Ground state of 29 particles with the Riesz repulsion 1/r² in a 3D quartic trap

29 identical classical particles move in 3 dimensions, each with the energy U = ρ⁴/4 at distance ρ from the centre. Each of the 406 pairs adds v = 1/r², with r the straight-line distance. Enclose the lowest energy E₀ over all configurations.

Bounds are rounded outwards (lower ones down, upper ones up). Gaps come from the printed bounds, and shares of the gap are rounded so that they add up.

The tangent in r² at r = 2.22 gives v ≥ 0.40581 − 0.041171r² (rounded outwards). As Σ_pairs r² ≤ 29 Σρ², each particle is left with U − 1.193959ρ² ≥ −1.4256, and E₀ ≥ 123.4.

The best of 600 numerical descents (point group T), with its particles grouped by ρ, and with distances and energies from the unrounded positions:
particles | ρ | nearest r | ΣU | Σv within
1 | 0 | 1.68 | 0 | 0
28 | 1.68 to 1.69 | 1.1 to 1.15 | 56.715 | 103.592
Pairs between rows add 9.838. The total, verified and rounded up, gives E₀ ≤ 170.15.

Let K(x, x′) = Σ_m K_m(ρ, ρ′) P_m(cos γ), with Legendre polynomials of the angle γ at the centre. If each K_m is a positive semidefinite form in a few functions of ρ, then Σ_ij K, with i = j included, is a sum of squares. Subtracting it and sharing the one-body terms among the pairs gives E₀ ≥ 406 min [v − 2K(x, x′) + W(x) + W(x′)] with W = [U − K(x, x)]/28. With functions adapted to the trial configuration above, a semidefinite program picks K at sampled positions, and the minimum is then bounded rigorously on small cells, and far out by the growth of U. Its dual, the relaxed optimum, is a pair distribution that no configuration need have. The table gives its (uncertified) particle count and mean ρ in zones cut midway between the rows above. Gaps are relative to 29a|v′(a)| = 47.9, with a = 1.10 the median nearest distance.
functions for m = 0, 1, … | relaxed optimum | lower bound | gap | seconds
3 1 1 1 | 0.67 at 0.67, 28.33 at 1.58 | 150.3 | 41% | 8.0
4 2 2 2 1 1 | 1.09 at 0.31, 27.91 at 1.67 | 164.82 | 11% | 6.6
5 3 3 2 2 1 1 1 | 0.98 at 0.15, 28.02 at 1.67 | 169.00 | 2.4% | 5.7
6 4 4 3 3 2 2 2 1 1 | 1.05 at 0.06, 27.95 at 1.69 | 169.74 | 0.86% | 7.4
7 5 5 4 4 3 3 2 2 2 1 1 1 | 1 at 0.01, 28 at 1.69 | 169.81 | 0.71% | 9.5

A harmonic costs nothing on a thin shell where its own sum vanishes. On the trial's largest row, the unrounded angles give Σ_ij P_m(cos γ) = 0, 0, 0.01, 0.13, 0, 0.68, 0.17, 0.08, 123.29, 84.85, 13.34, 9.19 for m = 1 to 12. Of the best kernel's gap of 0.34 (with shares from unrounded values), 20% is the trial's Σ_ij K, led by m = 6 (10%) and m = 4 (6%). Passing from sampled positions to whole cells loses 10%, and the rest is pairs above the minimum.

The number n of particles with ρ < 0.8125 is 1 in the trial and 1 in the best kernel's relaxed optimum. Once n is fixed, pairs with two, one or no particles there can have separate minima. For n = 1 a new kernel gives 28 × 0.41803 + 378 × 0.41828 ≥ 169.81. One more kernel is made for n = 0 and one for n = 2 to 29 together (23 s in all), and each n takes the best bound from any kernel, the earlier ones included:
n | E, at least
0 | 170.28
1 | 169.81
2 | 169.95
3 | 170.23
4 to 29 | 170.56
Bounds above 170.15 rule out all but n = 1 and 2 for a ground state. In all, 169.81 ≤ E₀ ≤ 170.15, a gap of 0.71% against the tangent's 98%.